Relaxation rate of a birth–death process with saturable gain

A count n = 0, 1, 2, … rises by one at rate b(n) = 3(n + 1)/(n + 6) (saturable gain) and falls by one at rate d(n) = 0.5n + 20n/(n² + 4) (decay + substrate-inhibited removal). Bound the generator's gap Δ, with no cut-off on n.

Bounds are rounded outwards (lower ones down, upper ones up), and the constant B in Hardy's inequality is rounded up. Percentages come from the printed bounds.

For any observable f, the differences f(n+1) − f(n) decay under a tridiagonal matrix whose row n is −d(n), a(n) = b(n) + d(n+1), −b(n+1). Constants drop out, so its lowest level is Δ. A positive trial vector with successive ratios v(n) gives Chen's Barta-type bound Δ ≥ inf κ(n), κ = a(n) − d(n)/v(n−1) − b(n+1)v(n).
With v = 1, κ = (n⁶ + 15n⁵ + 7n⁴ − 411n³ − 1808n² + 756n + 6960)/[2(n + 7)(n + 6)(n² + 4)(n² + 2n + 5)], and runs 29/7, 69/56, −29/312, −11/39, −60/319, −0.0619, …. Its least value is at n = 3, and gives no bound.
With v = 2, κ = (n⁷ + 5n⁶ + 27n⁵ + 379n⁴ + 1352n³ + 636n² + 7680n + 11040)/[4(n + 7)(n + 6)(n² + 4)(n² + 2n + 5)], and runs 23/7, 33/14, 1.57, 1.28, 1.18, 1.16, 1.20, 1.27, …. Its least value is at n = 5, so Δ ≥ 1.16.

From π(n+1)/π(n) = b(n)/d(n+1), the equilibrium π runs 0.884, 0.098, 0.014, 0.0026, …, with median 0. Hardy's inequality gives Δ ≥ 1/(4B), where B is the largest product of a tail's probability and the resistance Σ1/(πb) between it and the median. From the unrounded π, the largest is 0.00001585 × 20232 for n ≥ 7. So Δ ≥ 1/(4 × 0.321) ≥ 0.778.

To force κ ≥ x, take p(n) = b(n+1)v(n) from the pivots p(n) = a(n) − x − b(n)d(n)/p(n−1). Long values of b, d and a are shown to five digits, but used unrounded:
n | b | d | a | p at x = 1.55, rounded down | at 1.56, up
0 | 0.5 | 0 | 5 | 3.45 | 3.44
1 | 6/7 | 4.5 | 48/7 | 4.189 | 4.176
2 | 1.125 | 6 | 753/104 | 4.079 | 4.065
3 | 4/3 | 159/26 | 22/3 | 3.784 | 3.768
4 | 1.5 | 6 | 216/29 | 3.519 | 3.5
5 | 18/11 | 345/58 | 84/11 | 3.32 | 3.296
6 | 1.75 | 6 | 1673/212 | 3.178 | 3.146
7 | 24/13 | 651/106 | 1812/221 | 3.081 | 3.036
8 | 27/14 | 108/17 | 1017/119 | 3.019 | 2.951
9 | 2 | 225/34 | 116/13 | 2.989 | 2.879
10 | 2.0625 | 90/13 | 9.3225 | 2.995 | 2.803
11 | 36/17 | 7.26 | 6126/629 | 3.056 | 2.695
12 | 13/6 | 282/37 | 5278/519 | – | 2.483
13 | 42/19 | 2769/346 | 1008/95 | – | 1.926
14 | 2.25 | 8.4 | 11.060 | – | −0.313
As p(11) ≥ (7/5)b(12), continue with v = 7/5. Then κ(12 + j) − 1.55 ≥ (4j⁷ + 333j⁶ + 11571j⁵ + 215649j⁴ + 2289721j³ + 13354342j² + 35801204j + 19811976)/[28(j + 19)(j + 18)(j² + 26j + 173)(j² + 24j + 148)] ≥ 0, so Δ ≥ 1.55. The pivot −0.313 shows that a finite block has a level at or below 1.56, so Δ ≤ 1.56.

The same two tests, with x optimized:
pivots kept | tail v | Δ ≥ | Δ ≤ | width over the best upper bound | seconds
3 | 17/9 | 1.18 | 3.14 | 126% | 0.4
6 | 9/5 | 1.23 | 2.15 | 59% | 0.4
9 | 5/3 | 1.502 | 1.73 | 15% | 0.4
12 | 11/8 | 1.5526 | 1.589 | 2.3% | 0.4
15 | 5/4 | 1.55558 | 1.5593 | 0.24% | 0.4
18 | 6/5 | 1.55567 | 1.55589 | 0.014% | 0.4
21 | 7/6 | 1.55568 | 1.55569 | <0.001% | 0.4

So 1.55568 ≤ Δ ≤ 1.55569, a width of under 0.001% of the upper bound. Hardy reaches 50% of that bound, and v = 2 reaches 75%. The test function n has ⟨b⟩/Var n ≈ 0.547/0.174, about 2.02 times that bound (uncertified).